Three bosons on a ring with a barrier

Three bosons (ħ = m = 1) move in the continuum on a ring of circumference 10, with −5 ≤ x ≤ 5, in the potential v(x) = 0.2χ[−0.5, 0.5], where χ is 1 on its interval and 0 elsewhere. They have the softened dipolar repulsion w(r) = 0.5/(r² + 1)^(3/2) along the chord r = (10/π)|sin(πΔx/10)|. E is the lowest level without flux. What does a flux Φ of half a quantum do?

Bounds, including those on w and one-particle levels, are rounded outwards (lower ones down, upper ones up). Gaps come from the printed numbers.

The lowest one-particle levels are:
Φ | orbital | free wavenumber | energy to first order in v | certified at least
0 | 1 | 0 | 0 + 0.020 | 0.015
0 | 2, 3 | ±(1/5)π | 0.197 + 0.020 ± 0.019 | 0.198, 0.235
0 | 4, 5 | ±(2/5)π | 0.790 + 0.020 ± 0.015 | 0.794, 0.826
½ | 1, 2 | ±(1/10)π | 0.049 + 0.020 ± 0.020 | 0.049, 0.083
Dropping w gives E ≥ 3 × 0.015 = 0.045, and w ≥ w(10/π) ≥ 0.013 for each of three pairs raises that to 0.084.

A preliminary trial state gives E ≤ 0.31. Bazley's inequality w ≥ P[P(w + c)⁻¹P]⁻¹P − c holds for any projection P and shift c > 0. If P keeps the orbital products with energy under the cutoff 0.31 + 3c, all others stay at or above 0.31, and a finite matrix gives the bound. Projected singly, the pairs in the orbitals (1,1,1), even or odd under exchange, would trade means for harmonic means:
pair | number | ⟨w⟩ | 1/⟨1/(w + 0.1)⟩ − 0.1
(1,1) even | 3 | 0.109 | 0.058
First order is about 0.045 + 3 × 0.109 ≈ 0.372. The cutoff 0.61 keeps seven states and gives 0.265. The best trial state's main configurations in the first eight orbitals have these uncertified weights.
orbitals | energy | in that matrix's lowest state | in the best trial state
(1,1,1) | 3 × 0.015 = 0.045 | 0.9299 | 0.8969
(1,2,2) | 0.015 + 2 × 0.198 = 0.411 | 0.0358 | 0.0472
(1,3,3) | 0.015 + 2 × 0.235 = 0.485 | 0.0214 | 0.0297
(1,1,3) | 2 × 0.015 + 0.235 = 0.265 | 0.0129 | 0.0192
(2,3,4) | 0.198 + 0.235 + 0.794 = 1.227 | left out | 0.0017
(1,4,4) | 0.015 + 2 × 0.794 = 1.603 | left out | 0.0015
(1,5,5) | 0.015 + 2 × 0.826 = 1.667 | left out | 0.0013
all others | – | under 0.0005 | 0.0025

Rayleigh–Ritz gives upper bounds, and gaps are relative to w's effect, 0.258.
c | cutoff | states | lower | upper | gap | time
0.1 | 0.61 | 7 | 0.265 | 0.314 | 19% | 50 ms
0.3 | 1.21 | 17 | 0.284 | 0.313 | 11% | 80 ms
1 | 3.31 | 61 | 0.3008 | 0.3039 | 1.2% | 0.098 s
2 | 6.31 | 158 | 0.30266 | 0.30320 | 0.21% | 0.13 s
5 | 15.31 | 573 | 0.3030321 | 0.3030419 | 0.0038% | 0.37 s
So 0.3030321 ≤ E ≤ 0.3030419. The trial state has ⟨Σw⟩ ≈ 0.212 and largest natural occupations 2.822, 0.098, 0.070, 0.005.

The same method encloses the other state.
state | bound without w | main orbitals and weight | lower | upper | minus E
lowest level at Φ = ½ | 0.147 | (1,1,1), 47% | 0.438642 | 0.438653 | [0.1356001, 0.1356209]
The flux raises the ground state by between 0.1356001 and 0.1356209.

Other repulsions give:
w | ground state at Φ = 0 | at Φ = ½ | shift
0.05/(r² + 1)^(3/2) | [0.07814, 0.07816] | [0.18993, 0.18994] | [0.11177, 0.11180]
0.125/(r² + 1)^(3/2) | [0.12206, 0.12207] | [0.24425, 0.24426] | [0.12218, 0.12220]
0.25/(r² + 1)^(3/2) | [0.18826, 0.18827] | [0.31931, 0.31933] | [0.13104, 0.13107]
0.75/(r² + 1)^(3/2) | [0.40243, 0.40246] | [0.53822, 0.53824] | [0.13576, 0.13581]